24 spin-polarized electrons on Haldane's sphere at 2l = 37 with V₁ and V₃ repulsion

N = 24 spin-polarized electrons share the 38 orbitals of one Landau level on a sphere, a finite shell with l = 37/2. That is the value 2l = (5/3) N − 3 of the Read–Rezayi ν = 3/5 state. With n_m the number of pairs of angular momentum 2l − m (m odd), and Haldane's pseudopotentials V_m as coefficients,
H = n₁ + 0.1 n₃.
Bound the ground-state energy E.

Bounds are rounded outwards (lower ones down, upper ones up), and the certificate's constant down. Gaps come from the printed numbers.

The 19 numbers n_m ≥ 0 sum to 276. Spread evenly over the pair states they give 31.37, the mean energy of all 9.7×10⁹ states. The occupations 10011111111000000111111111100000111110 of the L_z orbitals give E ≤ 26.24. An unrestricted determinant (0.2 s) gives E ≤ 25.02. Gaps to the best upper bound are given as shares of the 6.35 gained below that mean.

Minimizing ⟨H⟩ over mean n_m, under conditions that every state obeys, bounds E from below. The rank-k density multipole has the square G_k = 24 + 2 Σ R_k(m) n_m ≥ 0, where the 6j symbol in R_k(m) = 38(−1)^m{37/2 37/2 37−m; 37/2 37/2 k} makes it a polynomial in x = (37 − m)(38 − m)/721.5 − 1: R₁ = x, R₂ = (1443 x² + 2 x − 481)/960. The 14 holes form h_m = n_m − (5/19) w_m ≥ 0 pairs in a channel of w_m states, so n₁ ≥ 365/19, n₃ ≥ 345/19, n₅ ≥ 325/19 and so on.
The G_k with k ≤ 2 leave the bound at the trivial 0.
With G₁, …, G₃ alone, the minimum 2.19 has n₃ ≈ 21.93, n₅ ≈ 118.94, n₁₉ ≈ 28.95 and n₂₁ ≈ 106.18, where R₃ ≈ −0.288, −0.449, 0.427, 0.333 and G₁ = G₂ = G₃ = 0. Dually, with rounded multipliers, every V_m ≥ 0.0273 + 0.1415 R₁ + 0.1628 R₂ + 0.1429 R₃, and Σ R_k n_m ≥ −12, so E ≥ 276·0.0273 − 12·0.4472 ≥ 2.16.
With G₁, …, G₄ alone, the minimum 6.98 has n₃ ≈ 69.87, n₅ ≈ 40.64, n₁₅ ≈ 82.91, n₁₇ ≈ 53.48 and n₃₇ ≈ 29.10, where R₄ ≈ −0.435, −0.241, 0.081, −0.142, 1.000 and G₁ = G₂ = G₃ = G₄ = 0. Dually, again with rounded multipliers, every V_m ≥ 0.0504 + 0.1556 R₁ + 0.1914 R₂ + 0.1587 R₃ + 0.0724 R₄, so E ≥ 276·0.0504 − 12·0.5781 ≥ 6.97.
With G₁, …, G₅ alone, the minimum 12.85 has n₁ ≈ 4.95, n₃ ≈ 79.04, n₁₁ ≈ 71.59, n₁₃ ≈ 48.13, n₂₅ ≈ 59.41 and n₂₇ ≈ 12.88, where R₅ ≈ −0.281, −0.297, −0.039, −0.271, 0.418, 0.301 and G₁ = G₂ = G₃ = G₄ = G₅ = 0.
With G₁, …, G₆ alone, the minimum 16.51 has n₁ ≈ 9.85, n₃ ≈ 66.74, n₉ ≈ 38.63, n₁₁ ≈ 64.85, n₂₁ ≈ 65.40, n₂₃ ≈ 15.55 and n₃₇ ≈ 14.99, where R₆ ≈ −0.418, −0.008, −0.201, −0.315, 0.125, −0.146, 1.000 and G₁ = G₂ = G₃ = G₄ = G₅ = G₆ = 0.
Each row gives the bound, and the multipole that its minimum violates most, both from unrounded n_m.
conditions | E ≥ | gap | worst multipole | time
G_k, k ≤ 2 | 0.00 | 394% | G₃ = −261 | <1 ms
G_k, k ≤ 3 | 2.19 | 360% | G₄ = −161 | 1 ms
G_k, k ≤ 4 | 6.98 | 284% | G₅ = −149 | 2 ms
G_k, k ≤ 5 | 12.85 | 192% | G₆ = −96 | 2 ms
G_k, k ≤ 6 | 16.51 | 134% | G₁₅ = −76 | 3 ms
G_k, k ≤ 8 | 17.15 | 124% | G₁₀ = −41 | 4 ms
G_k, k ≤ 10 | 17.18 | 123% | G₁₁ = −60 | 5 ms
G_k, k ≤ 12 | 17.36 | 121% | G₁₃ = −64 | 8 ms
G_k, k ≤ 16 | 18.02 | 110% | G₁₇ = −33 | 10 ms
G_k, k ≤ 20 | 18.69 | 99.7% | G₂₉ = −4.4 | 30 ms
G_k, k ≤ 28 | 18.69 | 99.7% | G₃₅ = −3.0 | 60 ms
G_k, k ≤ 37 | 18.70 | 99.5% | all ≥ 0 | 80 ms
all G_k, holes | 21.89 | 49% | all ≥ 0 | 0.2 s

A rounded certificate for the full linear program subtracts
0.0832 G₁ + 0.0996 G₂ + 0.0804 G₃ + 0.0434 G₄ + 0.0125 G₅ + 0.0001 G₈ + 0.0044 G₁₅ + 0.009 G₁₆ + 0.0098 G₁₇ + 0.0085 G₁₈ + 0.0048 G₁₉ + 0.0003 G₂₉ + 0.0014 G₃₀ + 0.6501 h₁ + 0.0099 h₉ + 0.0019 h₂₁ + 0.0018 h₃₅ + 0.0024 h₃₇
from H, leaving the constant 4.07916 and pair energies ≥ 0.06440. So E ≥ 276·0.06440 + 4.07916 ≥ 21.85. The best trial state's excess of 3.17 over that sits, by unrounded values, in h₁ (59%), G₃ (10%), G₄ (8%), G₂ (7%) and G₅ (3%), with the other 13% in smaller terms. The unrounded certificate, which isn't printed, proves the stronger 21.89.

For cubic O, O†O + OO† has no three-body part, so it constrains the n_m too. Its positivity for O = a†a†a† (T1: 51 blocks up to 6×6, 80 ms) gives 22.00 (gap 48%). Adding O = a†a†a (T2: 55 blocks up to 19×19, 0.3 s) gives 22.50 (gap 40%). In all, 22.50 ≤ E ≤ 25.02, with the lower bound from the run with T2, whose own certificate isn't printed.

The mean n_m for m ≤ 19 at each optimum, and the structure factor from all the unrounded n_m (uncertified):
m | x | spread evenly | linear program | + T1, T2 | best trial
1 | 0.85 | 28.66 | 19.21 | 19.21 | 22.08
3 | 0.65 | 27.09 | 26.85 | 32.93 | 29.36
5 | 0.46 | 25.52 | 43.83 | 29.67 | 29.42
7 | 0.29 | 23.95 | 17.82 | 22.22 | 23.35
9 | 0.13 | 22.38 | 15.00 | 19.69 | 19.89
11 | −0.03 | 20.81 | 15.46 | 20.11 | 19.90
13 | −0.17 | 19.24 | 18.79 | 21.15 | 20.62
15 | −0.30 | 17.67 | 32.00 | 19.28 | 19.76
17 | −0.42 | 16.10 | 17.94 | 17.29 | 17.32
19 | −0.53 | 14.53 | 11.56 | 14.41 | 14.54
G_k/24 for k = 1, …, 12, linear program: 0, 0, 0, 0, 0, 1.48, 1.79, 0, 0.03, 0.55, 0.63, 0.45.
+ T1, T2: 0.00, 0.02, 0.05, 0.11, 0.27, 0.87, 1.13, 0.75, 0.61, 0.55, 0.50, 0.42.
Best trial: 0.03, 0.09, 0.16, 0.24, 0.32, 0.78, 0.94, 0.48, 0.50, 0.50, 0.49, 0.46.

Adding ⟨H⟩ ≤ 25.02 and extremizing each quantity proves that every ground state has 19.21 ≤ ⟨n₁⟩ ≤ 22.73, 22.99 ≤ ⟨n₃⟩ ≤ 38.28, 2.36 ≤ ⟨G₇⟩ ≤ 42.61 and G₁ ≤ 13.3. As L(L + 1) = 360.75 G₁, its angular momentum is L ≤ 68, out of a possible 168.